Error bounds on the dipole moment μ_z of chlorosilane

Chlorosilane, H₃SiCl, has Si–Cl in that order along the threefold axis z, and one H in the yz plane. It has Si–H = 1.49 Å, Si–Cl = 2.08 Å and ∠HSiCl = 109°. Ĥ is the Coulomb Hamiltonian of 14 electrons (20 more are frozen) in 9 orbitals: 7a₁² 8a₁² 3e⁴ 9a₁² 4e⁴ of Hartree–Fock (RHF) in cc-pVDZ, and the lowest 2 of the 4 virtual combinations closest to the STO-3G space. Its rounded integrals define a finite-basis problem, not the continuum one. Energies are in mEh, with totals counted from E(RHF) = −750.222 Eh. The Fock levels are 7a₁ −1095 (90% on Cl), 8a₁ −733 (50% on Si), 3e −527 (41% on H), 9a₁ −526 (67% on Cl), 4e −450 (71% on Cl), 10a₁ 288 (67% on Si) and 11a₁ 426 (54% on Si). Percentages are uncertified weights of orbitals on sets of like atoms and, below, of vectors in excitations i → a of the RHF determinant (only the largest are listed).

ψ is the lowest of 302 ¹A′ states (in Cs), and A is the dipole moment μ_z, Σqz over all charges q, about the centre of nuclear charge (in D). Operators are projected on these states. Enclose ⟨A⟩ in ψ from the means E, a and standard deviations σ, Δ of Ĥ, A in trial states φ: Ritz vectors in the Hartree–Fock determinant's Krylov spaces. A sharp floor under the second level may be used. Bounds are rounded outwards. Widths are taken from the printed bounds; other table entries, intermediate steps and diagnostics use unrounded values.

As an exception, ratios quoted in the text come from the printed numbers. Bounds on sin θ and the margin after ± are rounded up, and the worst-case cos θ down.

The one-electron matrix of A has the rounded eigenvalues −7.59, −4.88 (×2), −2.92, 2.19, 6.48 (×2), 7.25, 7.82, and the frozen electrons add −4.11. Filling the unrounded ones from either end with 7 pairs gives A₋ = −14.4 ≤ A ≤ A₊ = 40.8. Shell by shell, RHF gives −4.113 (frozen electrons) − 2×4.252 (7a₁) + 2×4.292 (8a₁) + 4×3.032 (3e) − 2×2.039 (9a₁) − 4×1.432 (4e) ≈ −1.71. The determinant's Δ² = 2×3.67² (9a₁ → 10a₁) + 2×0.499² (8a₁ → 10a₁) + … ≈ 5.26², and its σ² = 150² is 20% 9a₁² → 10a₁², 11% 8a₁² → 11a₁² and 11% 3e 4e → 11a₁². The second ¹A′ level (90% 4e → 10a₁), rounded down, is β = 400. A verified Cholesky factorization of Ĥ − β plus a rank-one term proves that only ψ lies below it (this step needs the whole matrix, and is not timed below).

Write ψ = φ cos θ + χ sin θ, with χ ⊥ φ. Any admixture of levels above β adds to the spread of φ's energy, so (Temple, Eckart) tan θ ≤ σ/(β − E), which for Krylov 2 is 38.28/(400 + 14.3): at worst, sin θ = 0.0920 and cos θ = 0.9957. If B ⪰ 0 has mean b in φ, Cauchy–Schwarz gives ⟨B⟩ ≥ ⟨ψ|B|φ⟩²/b ≥ (b cos θ − Δ sin θ)²/b for a positive bracket (Weinhold). Here a = −1.68 and Δ = 5.070. For B = A + 14.4 the bracket is 12.72×0.9957 − 5.070×0.0920 = 12.20, so ⟨A⟩ ≥ −14.4 + 12.20²/12.72 ≈ −2.7. For B = 40.8 − A the bracket is 42.48×0.9957 − 5.070×0.0920 = 41.83, so ⟨A⟩ ≤ 40.8 − 41.83²/42.48 ≈ −0.3. Without Δ, the bound a ± (A₊ − A₋) sin θ = −1.68 ± 5.08 is 4.2 times as wide.

The same steps for each trial state, with the milliseconds taken to find it, give:
φ | dimension | ms | E | σ | a | Δ | sin θ ≤ | lower | upper
RHF | 1 | <0.1 | 0.0 | 150 | −1.71 | 5.26 | 0.352 | −6.5 | 7.0
Krylov 2 | 2 | 0.3 | −14.3 | 38.3 | −1.68 | 5.07 | 0.0920 | −2.7 | −0.3
Krylov 4 | 4 | 0.5 | −15.3 | 8.16 | −1.61 | 5.03 | 0.0197 | −1.81 | −1.39
Krylov 6 | 6 | 0.6 | −15.3 | 2.37 | −1.56 | 5.04 | 0.00571 | −1.62 | −1.50
Krylov 8 | 8 | 0.7 | −15.3 | 0.616 | −1.550 | 5.05 | 0.00149 | −1.565 | −1.534
Krylov 12 | 12 | 0.9 | −15.3 | 0.0309 | −1.5465 | 5.05 | 7.45×10⁻⁵ | −1.5473 | −1.5457

The RHF value, −1.71086, is first excluded by Krylov 6, and Krylov 12 proves that correlation in this space raises ⟨A⟩ by 0.1635 to 0.1652 D. ⟨A⟩ is negative, as Krylov 2 is the first to prove. The width at Krylov 12 is 0.97% of 0.165, the distance from RHF's −1.711 to the uncertified true −1.546.

Diagonalization (uncertified) gives E₀ = −15.30 and ⟨A⟩ = −1.54640, and locates the slack. For some of the trial states, the table compares the bound on sin θ that an exact E₀ would allow with the true value, and then shows what the error χ is made of and how much it changes ⟨A⟩:
φ | E − E₀ | Eckart's √((E − E₀)/(β − E₀)) | true sin θ | χ | cosine of χ and (A − a)φ | linear term, sin 2θ ⟨χ, Aφ⟩ | ⟨A⟩ − a
Krylov 2 | 0.97 | 0.049 | 0.029 | 67% doubles | 0.44 | 0.13 | 0.13
Krylov 4 | 0.047 | 0.011 | 0.0076 | 85% singles | 0.79 | 0.061 | 0.061
Krylov 6 | 0.0033 | 0.0029 | 0.0018 | 75% singles | 0.80 | 0.015 | 0.015
Krylov 8 | 0.00024 | 0.00076 | 0.00051 | 73% singles | 0.63 | 0.0033 | 0.0033

At Krylov 4, the bound on sin θ is 2.6 times the truth: it allows for an error only 415 above E₀, while the root-mean-square excitation is 1070.

With Krylov 12's sin θ ≤ 7.45×10⁻⁵, other observables are bounded too:
observable | range | RHF | a | Δ | lower | upper
inverse-distance sum at H, Σ1/r over the active electrons, with r measured from the H nucleus, averaged over the 3 such atoms (in a₀⁻¹) | [3.71, 5.11] | 4.2107 | 4.212063 | 0.157 | 4.212039 | 4.212086
spatial extent, Σr² over the 14 active electrons, about the centre of nuclear charge (in a₀²) | [124.5, 175.1] | 146.3051 | 146.2275 | 6.68 | 146.2265 | 146.2286

Varying Si–Cl, with new orbitals, Krylov 12 gives:
Si–Cl | β − E | σ | sin θ ≤ | range | a | Δ | lower | upper
1.80 Å | 564 | 0.0130 | 2.31×10⁻⁵ | [−12, 37.8] | −0.14399 | 4.44 | −0.14420 | −0.14378
2.08 Å | 415 | 0.0309 | 7.45×10⁻⁵ | [−14.4, 40.8] | −1.5465 | 5.05 | −1.5473 | −1.5457
2.40 Å | 281 | 0.0855 | 0.000305 | [−16.7, 44.6] | −2.9478 | 5.70 | −2.9513 | −2.9443
2.80 Å | 175 | 0.214 | 0.00122 | [−19.1, 49.8] | −4.354 | 6.50 | −4.370 | −4.337
3.30 Å | 105 | 0.461 | 0.00438 | [−21.6, 56.8] | −5.53 | 7.54 | −5.61 | −5.46

So ⟨A⟩ falls at each step from 1.80 Å to 3.30 Å.